First stop band for sound in a laminate of three layers

Longitudinal waves cross an infinite laminate of period 1, obeying −(p u′)′ = λ w u with λ = (2πν)². Its layers have thicknesses d = 0.1, 0.4 and 0.5, moduli p = 1, 10 and 10, and densities w = 1.5, 1.5 and 8. Bound the frequencies ν₁ and ν₂ at the edges of the first gap.

Bounds are rounded outwards (lower ones down, upper ones up). Percentages come from the printed numbers, and those after “at least” are rounded down.

The edges are the two lowest antiperiodic eigenvalues λⱼ = 1/xⱼ, and by Hadamard's theorem the period's transfer matrix has (2 + tr T)/4 = Π(1 − λxⱼ). A layer with r = d/p, m = wd and φ² = λrm multiplies (u, pu′) by [[cos φ, r sin φ/φ], [−λm sin φ/φ, cos φ]]. The running product T is a power series with exact rational coefficients, shown here cut short and rounded:

through layer | r | m | T₁₁ | T₁₂ | T₂₁ | T₂₂
1 | 0.1 | 0.15 | 1 − 0.0075λ + 9.3750×10⁻⁶λ² | 0.1 − 0.00025λ | −0.15λ + 0.000375λ² | 1 − 0.0075λ + 9.3750×10⁻⁶λ²
2 | 0.04 | 0.6 | 1 − 0.0255λ + 0.00016238λ² | 0.14 − 0.00191λ | −0.75λ + 0.009075λ² | 1 − 0.0795λ + 0.00051338λ²
3 | 0.05 | 4 | 1 − 0.163λ + 0.0060828λ² | 0.19 − 0.021552λ | −4.75λ + 0.31941λ² | 1 − 0.7395λ + 0.036437λ²

The full, unrounded product has
(2 + tr T)/4 ≈ 1 − 0.225625 λ + 0.01062988 λ² − 0.0001916628 λ³ + 1.822540×10⁻⁶ λ⁴ − 1.070342×10⁻⁸ λ⁵ + …

The xⱼ are the Green's operator's eigenvalues, all positive, and Newton's identities give its traces sₙ = Σ xⱼⁿ:
s₁ = Σr Σm/4 = 0.19×4.75/4 = 0.225625
s₂ ≈ 0.225625 s₁ − 0.01062988 × 2 ≈ 0.02964688
s₃ ≈ 0.225625 s₂ − 0.01062988 s₁ + 0.0001916628 × 3 ≈ 0.004865699
s₄ ≈ 0.225625 s₃ − 0.01062988 s₂ + 0.0001916628 s₁ − 1.822540×10⁻⁶ × 4 ≈ 0.0008186343
s₅ ≈ 0.225625 s₄ − 0.01062988 s₃ + 0.0001916628 s₂ − 1.822540×10⁻⁶ s₁ + 1.070342×10⁻⁸ × 5 ≈ 0.0001383071

Since x₁ ≤ s₁, ν₁ ≥ 0.335 (Lyapunov, Krein). The ratio sₙ/sₙ₋₁ bounds x₁ from below, being a weighted mean of the xⱼ. Likewise the roots of (s₃ − xs₂)(s₅ − xs₄) = (s₄ − xs₃)² are Ritz values, and bound x₁ and x₂ from below. From these s₂ to s₅, x² − 0.196908x + 0.00470412 ≈ 0, so x₁ ≥ 0.16908 and x₂ ≥ 0.0278. Each leaves less of s₅ for the other: x₁⁵ + x₂⁵ ≤ s₅, with x₂ ≤ x₁, gives x₁ ≤ 0.16911 and x₂ ≤ 0.0415. The exact traces confirm all four. Without rounding, in terms of ν = 1/(2π√x), and ending at other traces, against a true gap of about 0.5186 (uncertified, from the roots of 2 + tr T):

last trace | ν₁ | ν₂ | share of the gap proved
1 | ≥ 0.335 | ≥ 0.473 | none
2 | [0.383, 0.440] | ≥ 0.477 | 7.13%
3 | [0.3866, 0.3929] | ≥ 0.576 | 35.3%
4 | [0.38697, 0.38750] | [0.682, 1.254] | 56.8%
5 | [0.387026, 0.387048] | [0.805, 0.955] | 80.6%
6 | [0.3870297, 0.3870306] | [0.872, 0.916] | 93.5%
7 | [0.3870298, 0.3870299] | [0.896, 0.908] | 98.1%
8 | [0.3870298, 0.3870299] | [0.9034, 0.9062] | 99.6%
9 | [0.3870298, 0.3870299] | [0.90512, 0.90580] | 99.9%

Nine traces take 23 ms and forbid 0.3870299 < ν < 0.90512, a band 80% as wide as its central frequency. By their upper bounds, the two edges supply at least 74% and 13% of s₁, and 99% and 0.60% of s₃. The travel time is Σ√(rm) ≈ 0.1225 + 0.1549 + 0.4472, so Bragg's condition gives ν ≈ 0.690, inside the gap.